Sums of squares for the gap of an anisotropic spin-½ ladder with an exact ground state

On an infinite chain with the rung singlet |s⟩ and the rung triplets |+⟩, |0⟩, |−⟩, Ω has amplitudes ⋯A(s₁)A(s₂)⋯, where
A(s) = [[2,0], [0,2]]
A(+) = [[0,2], [0,0]]
A(0) = [[4,0], [0,−4]]
A(−) = [[0,0], [−1,0]]
In H = Σhᵢ, each h = 2P₁ + P₂ + P₃ + 3P₄ + P₅ acts on 2 adjacent sites. The P's project on the spans of these orthogonal vectors (squared norms in brackets):
P₁: φ₁ = |++⟩ (1)
P₂: φ₂ = |−−⟩ (1)
P₃: φ₃ = |s0⟩ − |0s⟩ (2); φ₄ = |ss⟩ + 2|+−⟩ + 2|−+⟩ (9); φ₅ = |s0⟩ + 8|+−⟩ + |0s⟩ − 8|−+⟩ (130); φ₆ = 32|ss⟩ − 8|+−⟩ − 9|00⟩ − 8|−+⟩ (1233)
P₄: φ₇ = |s+⟩ − |+s⟩ (2); φ₈ = |+0⟩ + |0+⟩ (2); φ₉ = 2|s+⟩ + 2|+s⟩ + |+0⟩ − |0+⟩ (10)
P₅: φ₁₀ = |s−⟩ − |−s⟩ (2); φ₁₁ = |0−⟩ + |−0⟩ (2); φ₁₂ = 2|s−⟩ + |0−⟩ + 2|−s⟩ − |−0⟩ (10)
Bound the bulk gap Δ.

All bounds are rounded outwards (lower ones down, upper ones up). The percentage width comes from the printed bounds, as does the factor after “at least”, which is rounded down.

The entries of A(s₁)A(s₂) give the 2-site states that occur in Ω:
(1,1): 4|ss⟩ + 8|s0⟩ − 2|+−⟩ + 8|0s⟩ + 16|00⟩
(1,2): 4|s+⟩ + 4|+s⟩ − 8|+0⟩ + 8|0+⟩
(2,1): −2|s−⟩ + 4|0−⟩ − 2|−s⟩ − 4|−0⟩
(2,2): 4|ss⟩ − 8|s0⟩ − 8|0s⟩ + 16|00⟩ − 2|−+⟩
They span 4 of 16 dimensions. Products of length 1 span all 2×2 matrices and 2 sites have exactly 4 zero-energy states. So on any longer stretch those differ only by their end indices, and Ω is the infinite chain's only one.

The transfer map E(X) = ΣA(s)XA(s)ᵀ is [[20,4], [1,20]] on X₁₁,X₂₂ and −12 on X₁₂ (likewise transposed). From (x + 12)²(x − 18)(x − 22) = 0 its top eigenvalue is λ = 22, with left eigenvector L = diag(1, 2) and right R = diag(2, 1). The next in modulus is 18, so the correlation length is 4.98.

Upper bound. Superpose, with phases zˣ = e^(ikx), the states in which site x has B in place of A, where B(s) = e₁₁, B(+) = e₁₂, B(0) = 2e₁₁, B(−) = 0 in matrix units eᵢⱼ. A term of H feels only the copies with B under it, and each φ with N ≠ 0 contributes:
φ | N = ⟨φ|BA + zAB⟩ | weight × tr(N†LNR)/‖φ‖²
φ₄ | 2ze₁₁ − 2ze₂₂ | 16/9
φ₅ | 8ze₁₁ + 8ze₂₂ | 128/65
φ₆ | −8ze₁₁ + 8ze₂₂ | 256/1233
φ₇ | 2ze₁₂ | 6
φ₈ | 4ze₁₂ | 24
φ₁₀ | ze₂₁ | 2
φ₁₁ | −2ze₂₁ | 8
The sum 43.95, over λ²tr(LR) = 1936, is the energy per site: 0.02270 at k = 0. Less their component 1/4 along Ω, copies 0,1,2,3 sites apart overlap by 1/16, 9/176, 81/1936, 0.0342, and the Fourier sum of all overlaps is the squared norm per site, 5/8. So Δ ≤ 0.0364. The single mode Σₓe^(ikx)(Oₓ − ⟨O⟩)Ω with O = |0⟩⟨s| and k = 0 gives 0.0623. Optimizing B on 1, 2, 3, 4 sites (12, 48, 192, 768 parameters, 5 s) gives Δ ≤ 0.0364, 0.0355, 0.0352, 0.0351 at k = 0.

Lower bounds. Let εₘ be the least nonzero level of m consecutive terms with open ends. Terms more than 1 apart commute, so their products are ≥ 0, and ‖h‖ ≤ 3. Squaring the block and adding its translates, as Knabe did, then gives Δ ≥ (mεₘ − 3)/(m − 1), which no length below makes positive. More flexibly, a semidefinite program makes Σᵢⱼhᵢhⱼ/(m − |i − j|) − γΣhᵢ/m + Y⊗1 − 1⊗Y ≥ 0 on the block, where Y acts on the excited states of m − 1 terms, within each class of strings that they connect. Over all translates Y cancels and only distant products are missing, so H² ≥ γH and Δ ≥ γ.
m | largest matrix | εₘ ≥ | unknowns in Y | γ | seconds
2 | 20 | 0.5098 | 24 | 0.0182 | 0.07
3 | 70 | 0.3082 | 425 | 0.0254 | 0.4
4 | 252 | 0.2099 | 6312 | 0.0289 | 61

What mattered at m = 3. Each version of that inequality is limited by a worst block state (uncertified), whose products at distance 0, 1, … add up to about the best γ, in units of its energy. With Y = 0 it has 25, 50, 25% of its energy on successive terms, whereas Y forces equal shares.
version | % of its energy in the leading parts of h | products by distance | γ
Y = 0 | P₄: 99, P₃: 1, the rest: <1 | 2.969, −3.114, 0.002 | none
no products beyond distance 1 | P₃: 67, P₄: 25, P₅: 8 | 1.4933, −1.4732 | 0.0201
full | P₃: 67, P₄: 25, P₅: 8 | 1.5022, −1.4807, 0.0039 | 0.0254
The best trial state puts ≈0, ≈0, 18, 61, 21% of its energy in P₁, P₂, P₃, P₄, P₅.

So 0.0289 ≤ Δ ≤ 0.0351, a width of 18% of the upper bound. The level ε₄ exceeds Δ by a factor of at least 5.9. A ring of 7 sites has gap 0.0298 (uncertified).